Density-matrix conditions for a seven-site cluster with 12 bonds in the extended Hubbard model

The seven sites have one orbital each, and the 12 bonds are 1–2–3–4–5, 1–3, 1–4, 1–6, 2–4, 2–7, 3–5, 4–6 and 4–7. The Hamiltonian is H = −t Σ hᵢⱼ + U Σ nᵢ↑nᵢ↓ + V Σ (nᵢ − 1)(nⱼ − 1), where hᵢⱼ = Σσ (c†ᵢσ cⱼσ + h.c.) hops along a bond. Here t = 1, U = 3 and V = 0.5 on the bonds, so energies are in units of t.

We bound E₀, the lowest energy of this finite lattice model with seven electrons and any spin, by minimizing ⟨H⟩ under conditions that every two-electron density matrix obeys. The dual solutions are verified in interval arithmetic.

Bounds are rounded outwards (lower ones down, upper ones up). Gaps, gains and their percentages come from the printed numbers.

The one-electron levels are −3.828, −0.618 (twice), 0, 1.618 (twice) and 1.828, so seven free electrons leave an open shell, with one in the orbital at 0. The best determinant found gives E₀ ≤ −5.582 and a Lanczos vector of spin 1/2 over 1225 determinants gives E₀ ≤ −6.256, a correlation energy of 0.674.

Averaged over spin rotations and the six permutations of the sites that preserve H, the one- and two-electron density matrices have 144 distinct entries, which fix ⟨H⟩ and are tied by ⟨Σnᵢ⟩ = 7 and ⟨c†c(Σnᵢ − 7)⟩ = 0. Condition D asks for ⟨A†A⟩ ≥ 0 for every combination A of products cc, which gives blocks of 28 singlet and 21 triplet pairs. Alone, it lets all 21 electron pairs take the ground state of two electrons with the one-body terms divided by 6, after the products of charges are expanded. That energy is at least −1.4043 for a singlet and −1.0889 for a triplet, so E₀ ≥ 6 + 21×(−1.4043) = −23.4903. This puts 6.33 electrons in one orbital.

Q does the same for c†c†, and G for c†c less a constant, with 49 charge and 49 spin operators. T1 and T2 ask for ⟨A†A + AA†⟩ ≥ 0 with A made of ccc or of c†cc, in which three-electron terms cancel; T2 has 343 spin-½ and 147 spin-3/2 operators. Symmetry splits the blocks further.

conditions | largest block | seconds | E₀ ≥ | gap/correlation energy
DQ | 18 | 0.07 | −7.321 | 158%
DG | 29 | 0.1 | −6.666 | 61%
DQG | 29 | 0.2 | −6.587 | 49%
DQG + T1 | 60 | 0.3 | −6.404 | 22%
DQG + T2 terms within a bond | 50 | 0.2 | −6.587 | 49%
DQG + T2 terms on any two sites | 77 | 0.3 | −6.549 | 43%
DQG + T1 + T2 | 185 | 3.2 | −6.342 | 13%
DQG at Sᶻ = ½, without the spin average | 57 | 0.7 | −6.468 | 31%

The optima found violate the missing conditions by these lowest eigenvalues, for A with a unit vector of coefficients over distinct products of spin orbitals.

optimum | Q (singlet, triplet) | G (charge, spin) | T1 (spin ½, 3/2) | T2 (spin ½, 3/2)
D | −2.3, −2.3 | −2.6, −16 | −2.4, −2.4 | −16, −16
DQ | imposed | −0.43, −0.17 | −0.14, −0.095 | −0.50, −0.24
DG | −0.073, −0.0079 | imposed | −0.090, −0.028 | −0.083, −0.038
DQG | imposed | imposed | −0.041, −0.018 | −0.051, −0.036
DQG + T1 | imposed | imposed | imposed | −0.0093, −0.010

A most violated T2 operator at the DQG optimum has 1%, 65% and 34% of its weight on one, two and three sites. Of the 0.245 that T1 and T2 gain together, T1 alone brings 75% and T2 within bonds 0%. Taking one block out of DQG lowers its unrounded bound by 0.435 for G's charge block, 0.176 for G's spin block, 0.074 for Q's singlets, 0.067 for D's singlets and 0.010 for D's triplets, and by under 0.001 for Q's triplets. Some of the uncertified optimal moments compare with the symmetry-averaged trial state's as follows.

moment | DQ | DQG | all five | trial state
⟨n₁⟩ | 0.980 | 0.969 | 0.972 | 0.973
⟨n₄⟩ | 0.864 | 0.859 | 0.855 | 0.843
⟨n₅⟩ | 1.066 | 1.078 | 1.077 | 1.079
⟨n₁↑n₁↓⟩ | 0.095 | 0.123 | 0.146 | 0.159
⟨n₄↑n₄↓⟩ | 0.059 | 0.088 | 0.116 | 0.127
⟨n₅↑n₅↓⟩ | 0.129 | 0.176 | 0.188 | 0.199
⟨h₁₂⟩ | 0.532 | 0.569 | 0.560 | 0.542
⟨h₁₄⟩ | 0.508 | 0.478 | 0.471 | 0.482
⟨h₁₆⟩ | 1.123 | 1.196 | 1.241 | 1.291
⟨h₄₅⟩ | 0.769 | 0.790 | 0.797 | 0.796
⟨S₁·S₂⟩ | −0.081 | −0.053 | −0.033 | −0.019
⟨S₁·S₄⟩ | −0.047 | −0.013 | 0.003 | 0.008
⟨S₁·S₆⟩ | −0.355 | −0.279 | −0.281 | −0.287
⟨S₄·S₅⟩ | −0.197 | −0.118 | −0.104 | −0.089
natural occupation 3 | 1.783 | 1.818 | 1.838 | 1.875
natural occupation 4 | 1.127 | 1.098 | 1.067 | 1.024
natural occupation 5 | 0.137 | 0.110 | 0.103 | 0.091

As the electron number N varies, the first three rungs give these lower bounds.

N | best determinant | trial spin | E₀ ≤ | DQ | DG | DQG | last gap/correlation energy
3 | −6.149 | 1/2 | −6.286 | −6.531 | −6.334 | −6.334 | 35%
4 | −7.205 | 1 | −7.364 | −7.734 | −7.443 | −7.436 | 45%
5 | −7.337 | 1/2 | −7.605 | −8.326 | −7.901 | −7.845 | 90%
6 | −6.890 | 0 | −7.539 | −8.349 | −7.718 | −7.675 | 21%
7 | −5.582 | 1/2 | −6.256 | −7.321 | −6.666 | −6.587 | 49%
8 | −3.782 | 0 | −4.429 | −5.399 | −4.777 | −4.630 | 31%
9 | −0.371 | 1/2 | −0.773 | −1.548 | −1.474 | −0.966 | 48%